Bounding H² instead of H: five Pauli strings on four qubits

Each site has a spin ½ with Pauli matrices X, Y, Z, and a string is a product of these. Enclose the lowest eigenvalue E₀ of
  (a) H = −X₃ + 2Z₁Z₂ + 2X₁Y₂ + 2Y₁Y₂ + X₁X₄
  (b) H = −X₃ − Z₁Z₂ + X₁Y₂ − Y₁Y₂ − 2X₁X₄
  (c) H = −3X₃ + 3Z₁Z₂ + X₁Y₂ − 3Y₁Y₂ − 3X₁X₄

Bounds are rounded outwards (lower ones down, upper ones up). Percentages come from the rounded numbers as printed.

(a) A sum Σ aP of mutually anticommuting strings squares to Σ a², so it is at least −√(Σ a²). Splitting the terms into such groups,
  2Z₁Z₂ + X₁X₄ ≥ −√(4 + 1) = −√5
  2X₁Y₂ + 2Y₁Y₂ ≥ −√(4 + 4) = −2√2
  −X₃ ≥ −1
and E₀ ≥ −1 − 2√2 − √5 ≥ −6.0645.

In H², only commuting pairs leave cross terms:
  2(−X₃)(2Z₁Z₂) = −4Z₁Z₂X₃
  2(−X₃)(2X₁Y₂) = −4X₁Y₂X₃
  2(−X₃)(2Y₁Y₂) = −4Y₁Y₂X₃
  2(−X₃)(X₁X₄) = −2X₁X₃X₄
  2(2Z₁Z₂)(2X₁Y₂) = 8Y₁X₂
  2(2Z₁Z₂)(2Y₁Y₂) = −8X₁X₂
  2(2X₁Y₂)(X₁X₄) = 4Y₂X₄
So H² = 14 − 4Z₁Z₂X₃ − 4X₁Y₂X₃ − 4Y₁Y₂X₃ − 2X₁X₃X₄ + 8Y₁X₂ − 8X₁X₂ + 4Y₂X₄.

Grouping again,
  −8X₁X₂ + 8Y₁X₂ + 4Y₂X₄ ≤ √(64 + 64 + 16) = 12
  −4Z₁Z₂X₃ − 2X₁X₃X₄ ≤ √(16 + 4) = 2√5
  −4X₁Y₂X₃ − 4Y₁Y₂X₃ ≤ √(16 + 16) = 4√2
Thus H² ≤ 26 + 4√2 + 2√5 and E₀ ≥ −6.0108.

For an upper bound, take these blocks side by side (unnormalized, with Z = 1 on ↑):
  |↑↑⟩ + (4 + 4i)|↑↓⟩ − 6|↓↑⟩ − i|↓↓⟩ on sites 1 and 2, with ⟨X₁⟩ = −2/7, ⟨X₁Y₂⟩ = −5/7, ⟨Y₁Y₂⟩ = −24/35, ⟨Z₁Z₂⟩ = −33/35
  |↑⟩ + |↓⟩ on site 3, with ⟨X₃⟩ = 1
  |↑⟩ + |↓⟩ on site 4, with ⟨X₄⟩ = 1
A term's mean is the product of its parts' means in the blocks. This gives ⟨H⟩ = −1 + 2·(−33/35) + 2·(−5/7) + 2·(−24/35) − 2/7 = −209/35 ≤ −5.9714.

Hence −6.0108 ≤ E₀ ≤ −5.9714, a gap of 0.66% of the trial energy's depth below the spectrum's mean (at 0). Numerically (uncertified) E₀ ≈ −6.0000, so the upper bound has 73% of the slack.

(b) Grouping the terms,
  −Z₁Z₂ − 2X₁X₄ ≥ −√(1 + 4) = −√5
  X₁Y₂ − Y₁Y₂ ≥ −√(1 + 1) = −√2
  −X₃ ≥ −1
and E₀ ≥ −1 − √2 − √5 ≥ −4.6503.

The cross terms are
  2(−X₃)(−Z₁Z₂) = 2Z₁Z₂X₃
  2(−X₃)(X₁Y₂) = −2X₁Y₂X₃
  2(−X₃)(−Y₁Y₂) = 2Y₁Y₂X₃
  2(−X₃)(−2X₁X₄) = 4X₁X₃X₄
  2(−Z₁Z₂)(X₁Y₂) = −2Y₁X₂
  2(−Z₁Z₂)(−Y₁Y₂) = −2X₁X₂
  2(X₁Y₂)(−2X₁X₄) = −4Y₂X₄
So H² = 8 + 2Z₁Z₂X₃ − 2X₁Y₂X₃ + 2Y₁Y₂X₃ + 4X₁X₃X₄ − 2Y₁X₂ − 2X₁X₂ − 4Y₂X₄.

Grouping again,
  −2X₁X₂ − 2Y₁X₂ − 4Y₂X₄ ≤ √(4 + 4 + 16) = 2√6
  2Z₁Z₂X₃ + 4X₁X₃X₄ ≤ √(4 + 16) = 2√5
  −2X₁Y₂X₃ + 2Y₁Y₂X₃ ≤ √(4 + 4) = 2√2
Thus H² ≤ 8 + 2√2 + 2√5 + 2√6 and E₀ ≥ −4.4944.

For an upper bound, take these blocks side by side:
  6|↑↑↑⟩ + (−1 − 3i)|↑↓↓⟩ + (3 − i)|↓↑↓⟩ + (−3 − 5i)|↓↓↑⟩ on sites 1, 2 and 4, with ⟨X₁Y₂⟩ = −8/9, ⟨X₁X₄⟩ = 4/5, ⟨Y₁Y₂⟩ = 2/5, ⟨Z₁Z₂⟩ = 5/9
  |↑⟩ + |↓⟩ on site 3, with ⟨X₃⟩ = 1
This gives ⟨H⟩ = −1 − 5/9 − 8/9 − 2/5 − 2·(4/5) = −40/9 ≤ −4.4444.

Hence −4.4944 ≤ E₀ ≤ −4.4444, a gap of 1.1% of the trial energy's depth below the spectrum's mean (at 0). Numerically E₀ ≈ −4.4495, so the lower bound has 90% of the slack.

(c) Grouping the terms,
  3Z₁Z₂ − 3X₁X₄ ≥ −√(9 + 9) = −3√2
  X₁Y₂ − 3Y₁Y₂ ≥ −√(1 + 9) = −√10
  −3X₃ ≥ −3
and E₀ ≥ −3 − 3√2 − √10 ≥ −10.4050.

The cross terms are
  2(−3X₃)(3Z₁Z₂) = −18Z₁Z₂X₃
  2(−3X₃)(X₁Y₂) = −6X₁Y₂X₃
  2(−3X₃)(−3Y₁Y₂) = 18Y₁Y₂X₃
  2(−3X₃)(−3X₁X₄) = 18X₁X₃X₄
  2(3Z₁Z₂)(X₁Y₂) = 6Y₁X₂
  2(3Z₁Z₂)(−3Y₁Y₂) = 18X₁X₂
  2(X₁Y₂)(−3X₁X₄) = −6Y₂X₄
So H² = 37 − 18Z₁Z₂X₃ − 6X₁Y₂X₃ + 18Y₁Y₂X₃ + 18X₁X₃X₄ + 6Y₁X₂ + 18X₁X₂ − 6Y₂X₄.

Grouping again,
  18X₁X₂ − 6X₁Y₂X₃ ≤ √(324 + 36) = 6√10
  6Y₁X₂ + 18Y₁Y₂X₃ + 18X₁X₃X₄ ≤ √(36 + 324 + 324) = 6√19
  −18Z₁Z₂X₃ − 6Y₂X₄ ≤ √(324 + 36) = 6√10
Thus H² ≤ 37 + 12√10 + 6√19 and E₀ ≥ −10.0549.

For an upper bound, take these blocks side by side:
  2|↑↑↑⟩ + (6 − 3i)|↑↓↓⟩ + 7|↓↑↓⟩ + (1 − i)|↓↓↑⟩ on sites 1, 2 and 4, with ⟨X₁Y₂⟩ = −23/50, ⟨X₁X₄⟩ = 23/50, ⟨Y₁Y₂⟩ = 4/5, ⟨Z₁Z₂⟩ = −22/25
  |↑⟩ + |↓⟩ on site 3, with ⟨X₃⟩ = 1
This gives ⟨H⟩ = −3 + 3·(−22/25) − 23/50 − 3·(4/5) − 3·(23/50) = −9.88.

Hence −10.0549 ≤ E₀ ≤ −9.88, a gap of 1.8% of the trial energy's depth below the spectrum's mean (at 0). Numerically E₀ ≈ −9.9210, so the lower bound has 77% of the slack.